Is there a gap in a qubit chain with the moves 0100 ↔ 1110 and 0101 ↔ 1101?

Each site of an infinite chain has the states |0⟩, |1⟩, and H = Σhᵢ, where hᵢ acts on 4 consecutive sites as 2P₁ + P₂ + (1/2)P₃, with orthogonal projectors on
P₁: |0100⟩ − |1110⟩
P₂: |0101⟩ − 2|1101⟩
P₃: the span of |0110⟩, |1000⟩
Bound Δ, the infimum of the positive spectrum over all finite defects and domain walls between zero-energy states.

All bounds are rounded outwards (lower ones down, upper ones up). The percentage width comes from the printed bounds, as does the percentage after “at least”, which is rounded down.

Up to period 3, the repeating patterns on which no term acts are 0 and 1.

Upper bounds. H maps a finite defect in such patterns only to other shapes and positions of it, and any positive level among these is at least Δ. A search of hundreds of defects for low levels gave these examples:
- …000 1011 000… and …000 11011 000… form a closed class, which stays in place. On it 10H = [[12,−4], [−4,23]]. Here the lowest level is (35 − √185)/20 ≤ 1.070.
- …000 1100 111… cannot move. On it H = 1/2.
- …000 10 111… and …000 110 111… form a closed class, which stays in place. On it 10H = [[2,−4], [−4,13]]. Here the lowest level is (15 − √185)/20 ≤ 0.06993.
- …000 100 111… reaches more than 1000 shapes. Keeping 3, 10, 40, 200, 1000 of them, always adding the narrowest neighbour (widths up to 4, 6, 8, 10, 12), and minimizing ⟨H²⟩/⟨H⟩, which ignores zero modes, gives Δ ≤ 0.424, 0.04608, 0.0458644, 0.0458566, 0.0458566.

On 5 sites, h₁+h₂ splits the strings on which it acts into connected classes:
00100 01110 (and 1 more with this spectrum): [[1,−1], [−1,1]], eigenvalues 0, 2
00101 01101: [[2,−4], [−4,13]]/10, characteristic polynomial 10x² − 15x + 1, eigenvalues (15 − √185)/20, (15 + √185)/20
00110 (and 5 more with this spectrum): 1/2
01000 11100: [[3,−2], [−2,2]]/2, characteristic polynomial 2x² − 5x + 1, eigenvalues (5 − √17)/4, (5 + √17)/4
01001 10101 11101: [[5,0,−5], [0,1,−2], [−5,−2,9]]/5, characteristic polynomial x(5x² − 15x + 6), eigenvalues 0, (15 − √105)/10, (15 + √105)/10
01010 11010 (and 1 more with this spectrum): [[1,−2], [−2,4]]/5, eigenvalues 0, 1

On 7 sites, h₁+h₂+h₃+h₄ has these lowest classes:
0000101 0001101 (and 5 more with this spectrum): [[2,−4], [−4,13]]/10, characteristic polynomial 10x² − 15x + 1, eigenvalues (15 − √185)/20, (15 + √185)/20
0001000 0011100 (and 6 more with this spectrum): [[3,−2], [−2,2]]/2, characteristic polynomial 2x² − 5x + 1, eigenvalues (5 − √17)/4, (5 + √17)/4
the 16 strings connected to 0001001: eigenvalues 0.0150, 0.0457, 0.114, 0.274, …
0010100 0011110 0110100 0111110: [[12,−10,−4,0], [−10,10,0,0], [−4,0,23,−10], [0,0,−10,10]]/10, characteristic polynomial 10x⁴ − 55x³ + 86x² − 32x + 1, eigenvalues 0.0344, 0.486, 2.04, 2.94
0100100 0101110 1010100 1011110 1100100 1101110 1110100 1111110: [[10,−5,0,0,0,0,−5,0], [−5,6,0,0,0,−2,0,0], [0,0,6,−5,0,0,−2,0], [0,0,−5,5,0,0,0,0], [0,0,0,0,5,−5,0,0], [0,−2,0,0,−5,9,0,0], [−5,0,−2,0,0,0,14,−5], [0,0,0,0,0,0,−5,5]]/5, characteristic polynomial x(x − 2)(x² − 3x + 1)(5x⁴ − 35x³ + 71x² − 42x + 5), eigenvalues 0, 0.158, (3 − √5)/2, 0.731, 2, …

Lower bounds. Let εₘ be the least nonzero level of m consecutive terms with open ends. Terms more than 3 apart commute, so their products are ≥ 0, and ‖h‖ ≤ 2. Squaring the block and adding its translates, as Knabe did, then gives Δ ≥ (mεₘ − 3² × 2)/(m − 3), which no length below makes positive. More flexibly, a semidefinite program makes Σᵢⱼhᵢhⱼ/(m − |i − j|) − γΣhᵢ/m + Y⊗1 − 1⊗Y ≥ 0 on the block, where Y acts on the excited states of m − 1 terms, within each class of strings that they connect. Over all translates Y cancels and only distant products are missing, so H² ≥ γH and Δ ≥ γ.
m | largest matrix | εₘ ≥ | in the class of | unknowns in Y | γ | seconds
4 | 16 | 0.0150 | 0001001 | 69 | fails (≈ −1.0) | 0.1
5 | 34 | 0.00636 | 00100100 | 307 | fails (≈ −0.41) | 0.2
6 | 68 | 0.0141 | 000100100 | 1317 | fails (≈ −0.011) | 2
7 | 136 | 0.0150 | 0001001111 | 5456 | 0.0458564 | 38
8 | 272 | 0.0150 | 00010011111 | – | not run | 0.5

What mattered at m = 7. Each version of that inequality is limited by a worst block state (uncertified), whose products at distance 0, 1, … add up to about the best γ, in units of its energy. With Y = 0 it has 15, 7, 2, 46, 7, ≈0, 23% of its energy on successive terms, whereas Y forces equal shares.
version | % of its energy in the leading parts of h | products by distance | γ
Y = 0 | P₁: 76, P₂: 17, P₃: 7 | 1.724, −0.319, −0.028, −2.074, 0.014, 0.036, 0.091 | none
no products beyond distance 3 | P₂: 35, P₁: 34, P₃: 31 | 1.180, −0.495, −0.078, −0.683 | none
full | P₃: 62, P₂: 37, P₁: 1 | 0.7030, −0.6043, −0.0577, 0.0048, ≈0, ≈0, ≈0 | 0.0458564

So 0.0458564 ≤ Δ ≤ 0.0458566, a width of under 0.001% of the upper bound. The level ε₈ ≤ 0.0151, with 18, 9, 39, 34, ≈0, ≈0, ≈0, ≈0% of its energy on successive terms, lies at least 67% below Δ: the ends put it inside the bulk gap.